Temple and Lehmann bounds for a well behind a barrier in the d wave

In the continuum in three dimensions, H = −∇² + V(r) (ħ = 1, mass ½), with V(r) = 40(r − 3)e^(−r). Bound the lowest level E with ℓ = 2, using N-term polynomials in r times r³ e^(−5r) or in r² times r³ e^(−3r²) as reduced radial functions. Errors are relative to the binding energy.

Bounds are rounded outwards (lower ones down, upper ones up), and Temple's parameter ρ is rounded down. Errors and the gap come from the printed numbers.

Temple's bound, E ≥ ⟨H⟩ − σ²/(ρ − ⟨H⟩) with σ² = ⟨H²⟩ − ⟨H⟩², follows from (H − E)(H − ρ) ≥ 0. It needs a ρ above ⟨H⟩ and no higher than the rest of this sector's spectrum. Interval arithmetic shows V + 6/r² ≥ −2.379 + 5.5539/sinh²(1.1r) − 68.487936 sech²(1.1r). That Pöschl–Teller potential, a constant plus α²s(s − 1)/sinh²(αr) − α²b(b + 1) sech²(αr) with α = 1.1, s = 2.7 and b = 7.04, adds −α²(b − s − 2n)² to that constant for n nodes. It therefore has its second level at −2.379 − (1.1·2.34)² ≈ −9.00, so take ρ = −9.1. For reference, node counting gives −24.4136828 < E < −24.4136827. The tables give the N-term Ritz upper bound, that state's variance and Temple bound, and Lehmann's lower bound. Brackets give errors from the middle of the node count's interval.

For u = r³ e^(−5r), Hu/u = 30/r − 25 − 120e^(−r) + 40r e^(−r). ⟨1/r⟩ = 5/3 ≈ 1.6666667, ⟨e^(−r)⟩ = 10000000/19487171 ≈ 0.51315812 and ⟨r e^(−r)⟩ = 70000000/214358881 ≈ 0.32655517, so ⟨H⟩ ≈ −23.51677. The square is 900/r² − 1500/r + 625 − 7200e^(−r)/r + 8400e^(−r) − 2000r e^(−r) + 14400e^(−2r) − 9600r e^(−2r) + 1600r²e^(−2r), so ⟨H²⟩ ≈ 3000.0000 − 2500.0000 + 625.0000 − 6773.6872 + 4310.5282 − 653.1103 + 4018.7757 − 1562.8572 + 173.6508 ≈ 638.300 and σ² ≈ 85.262. Temple subtracts 85.262/14.417 ≈ 5.914.
With u normalized and ru added, the matrices of 1, H and H² are S ≈ [[1, 0.7], [0.7, 0.56]], H ≈ [[−23.5168, −17.1868], [−17.1868, −12.7268]] and G ≈ [[638.3, 412.498], [412.498, 303.555]]. From the unrounded entries, Ritz's equation is λ² + 26.2090λ + 55.8018 ≈ 0. Lehmann's bound, the best Temple bound in the span, is the root below ρ of det(G − ρH − λ(H − ρS)), here λ² − 57.7812λ − 2012.52 ≈ 0.
N | Ritz | its σ² | its Temple bound | Lehmann
1 | −23.51 (3.7%) | 85.3 | −29.5 (21%) | −29.5 (21%)
2 | −23.87 (2.2%) | 34.1 | −26.2 (7.3%) | −24.469 (0.23%)
3 | −24.376 (0.15%) | 1.59 | −24.481 (0.28%) | −24.454 (0.17%)
4 | −24.4049 (0.036%) | 2.29 | −24.56 (0.60%) | −24.454 (0.17%)
6 | −24.41284 (0.0035%) | 0.107 | −24.4199 (0.025%) | −24.4159 (0.0091%)
8 | −24.413656 (0.00011%) | 0.0141 | −24.41458 (0.0037%) | −24.41403 (0.0014%)
At N = 8 (50 ms), the Ritz state's innermost 1% of probability carries 88% of σ², and its outermost 1% carries 1%. The node count's ρ = −8.6 would take Lehmann's bound to −24.41399 (0.0013%).

For u = r³ e^(−3r²), Hu/u = 42 − 36r² − 120e^(−r) + 40r e^(−r). ⟨r²⟩ = 7/12 ≈ 0.5833333, ⟨e^(−r)⟩ ≈ 0.4880198 and ⟨r e^(−r)⟩ ≈ 0.3407014, so ⟨H⟩ ≈ −23.93432. The square is 1764 − 3024r² + 1296r⁴ − 10080e^(−r) + 3360r e^(−r) + 8640r²e^(−r) − 2880r³e^(−r) + 14400e^(−2r) − 9600r e^(−2r) + 1600r²e^(−2r), so ⟨H²⟩ ≈ 1764.000 − 1764.000 + 567.000 − 4919.240 + 1144.757 + 2214.315 − 592.638 + 3561.578 − 1570.651 + 187.214 ≈ 592.335 and σ² ≈ 19.483. Temple subtracts 19.483/14.834 ≈ 1.313.
Adding r²u gives S ≈ [[1, 0.583333], [0.583333, 0.4375]], H ≈ [[−23.9343, −13.7733], [−13.7733, −8.4615]] and G ≈ [[592.335, 340.605], [340.605, 203.962]]. From the unrounded entries, Ritz's equation is λ² + 29.4575λ + 131.828 ≈ 0. Lehmann's is λ² + 15.9949λ − 233.151 ≈ 0.
N | Ritz | its σ² | its Temple bound | Lehmann
1 | −23.93 (2.0%) | 19.5 | −25.25 (3.4%) | −25.25 (3.4%)
2 | −23.95 (1.9%) | 19.02 | −25.24 (3.4%) | −25.24 (3.4%)
3 | −24.363 (0.21%) | 4.30 | −24.65 (0.97%) | −24.60 (0.76%)
4 | −24.375 (0.16%) | 3.33 | −24.60 (0.76%) | −24.57 (0.64%)
6 | −24.40805 (0.023%) | 0.780 | −24.460 (0.19%) | −24.455 (0.17%)
8 | −24.4124 (0.0053%) | 0.240 | −24.429 (0.063%) | −24.427 (0.055%)
At N = 8 (0.9 s), the Ritz state's innermost 1% of probability carries 49% of σ², and its outermost 1% carries 8%.

With ρ = −9.1, the tables give at best −24.41403 ≤ E ≤ −24.413656, a gap of 0.0015%.